6 + 2 + 3 unequal charges on the sphere S² with the Gaussian core exp(−3r²)

11 classical particles lie on the unit sphere in ℝ³: 6 of kind A with charge q = 1, 2 of kind B with charge q = 2 and 3 of kind C with charge q = 10. A pair at chord distance r has the energy qq′ times exp(−3r²). Enclose the lowest total energy E₀.

Bounds are rounded outwards (lower ones down, upper ones up). Unless stated otherwise, gaps come from the printed bounds.

With t = x·y = 1 − r²/2, two unit charges have f(t) = exp(6t − 6). The zonal polynomials of S² are P₁ = t, P₂ = (3t² − 1)/2, P₃ = (5t³ − 3t)/2, P₄ = (35t⁴ − 30t² + 3)/8, … By the addition theorem, Σ_ij z_i z_j P_k(t_ij) ≥ 0 for any weights z.

First take z = q. Then any h = Σ c_k P_k ≤ f with c₁, c₂, … ≥ 0 gives E₀ ≥ [1600c₀ − 314h(1)]/2, as Σq = 40 and Σq² = 314. That is the Delsarte–Yudin problem for M = 800/157 ≈ 5.096 equal particles. If their low multipoles vanished, a particle's partners would have Σ t^j = M⟨t^j⟩ − 1, with the uniform average ⟨t^j⟩, that is −1, 0.6985, −1, … The best h of degree m touches f at the nodes t of their Gauss or Radau rule, with weights w, and proves 157 Σ w f. The table uses the unrounded t and w.
m | t (w) | f(t) | lower bound
1 | −0.244 (4.1) | 0.0005728 | 0.36
2 | −1 (0.67), −0.097 (3.43) | 6.144×10⁻⁶, 0.001382 | 0.74

A single h touches f at the same t for all pairs, whatever their charges. Instead give pairs of the kinds a and b their own h_ab = c_ab + Σ G_k[a, b] P_k ≤ f. If the matrices G_k are positive semidefinite, each multipole term T_k = ½ Σ_ij q_i q_j G_k[a_i, a_j] P_k(t_ij) is nonnegative, and E is a constant plus Σ_pairs qq′(f − h_ab) + Σ T_k. A certificate of degree 3, checked in interval arithmetic, is
h_AA = 0.039439 + 0.14181 P₁ + 0.14805 P₂ + 0.11037 P₃
h_AB = 0.03819 + 0.11426 P₁ + 0.11591 P₂ + 0.07127 P₃
h_AC = 0.019733 + 0.04466 P₁ + 0.0369 P₂ + 0.01503 P₃
h_BB = 0.033821 + 0.09207 P₁ + 0.09075 P₂ + 0.04603 P₃
h_BC = 0.016266 + 0.03599 P₁ + 0.02889 P₂ + 0.0097 P₃
h_CC = 0.006924 + 0.01407 P₁ + 0.0092 P₂ + 0.00206 P₃
The G_k pass an exact positivity test, with determinants 2.3×10⁻¹³, 1.2×10⁻¹², 8.9×10⁻¹². The constant is qq′c_ab for each pair, less ½q² Σ_k G_k[a, a] for each particle:
E₀ ≥ 15 × 0.039439 + 24 × 0.03819 + 180 × 0.019733 + 4 × 0.033821 + 120 × 0.016266 + 300 × 0.006924 − 3 × 0.40023 − 4 × 0.22885 − 150 × 0.02533 = 3.308899.

Semidefinite programs give the best certificates. The middle columns are the dual optimum's nearest shell with at least 0.05 partners, as t (partners), and are uncertified.
degree | A around A | A around B | A around C | B around B | B around C | C around C | lower bound | seconds
1 | 0.052 (5) | 0.016 (6) | −0.128 (6) | −0.02 (1) | −0.164 (2) | −0.308 (2) | 0.55 | 0.06
2 | 0.38 (4.32) | 0.325 (5.58) | 0.113 (3.89) | 0.271 (0.26) | 0.061 (1.51) | −0.146 (2) | 1.92 | 0.09
3 | 0.598 (3.49) | 0.516 (2.33) | 0.196 (3.57) | 0.442 (1) | 0.145 (1.45) | −0.091 (1.6) | 3.313 | 0.1
4 | 0.649 (2.75) | 0.532 (2.59) | 0.225 (3.42) | 0.439 (1) | 0.163 (1.19) | −0.076 (1.75) | 3.634 | 0.2
5 | 0.675 (2.67) | 0.511 (2.78) | 0.267 (2.51) | 0.414 (1) | 0.191 (1.06) | −0.032 (1.92) | 3.886 | 0.2
9 | 0.675 (2.72) | 0.534 (3.01) | 0.259 (1.92) | −0.427 (1) | 0.194 (1.37) | −0.021 (1.97) | 3.921 | 0.4
16 | 0.676 (2.71) | 0.534 (3.01) | 0.259 (1.93) | −0.431 (1) | 0.194 (1.37) | −0.021 (1.97) | 3.921 | 0.8

The best of 800 numerical descents (point group C1) has its nearest pairs in these ranges (up to four in a row).
pairs | t (partners) | energy of all such pairs
A around A | 0.75 to 0.72 (1.33), 0.65 to 0.64 (0.67), 0.57 (0.33), 0.46 (0.33) | 1.199
A around B | 0.6 to 0.51 (2), 0.42 (0.5), 0.01 to 0.002 (1), −0.29 (0.5) | 0.617
A around C | 0.32 to 0.2 (2.33), −0.38 to −0.44 (1), −0.57 to −0.58 (0.67), −0.64 (0.33) | 0.945
B around B | 0.47 (1) | 0.170
B around C | 0.2 to 0.16 (1), −0.61 (0.33), −0.76 (0.33), −0.98 (0.33) | 0.459
C around C | 0.004 to −0.06 (2) | 0.639
So 3.921 ≤ E₀ ≤ 4.029. Relative to the upper bound, the gap is 82% with a single h of degree 2, and with matrices 86% at degree 1, 52% at 2, 18% at 3, 9.8% at 4, 3.5% at 5, 2.7% at 9 and 2.7% at 16.

From unrounded values, the last gap comes from T₆ (19%), f − h on AC pairs (17%), f − h on AB pairs (12%), f − h on AA pairs (12%) and other terms, each no larger (40% in all). In the degree-16 certificate, the top eigenvectors of G₁, G₂, …, times the charges, weight a C 2.93, 2.27, 1.15, −0.11, −1.03, −1.51 times as much as an A, against the charge ratio 10.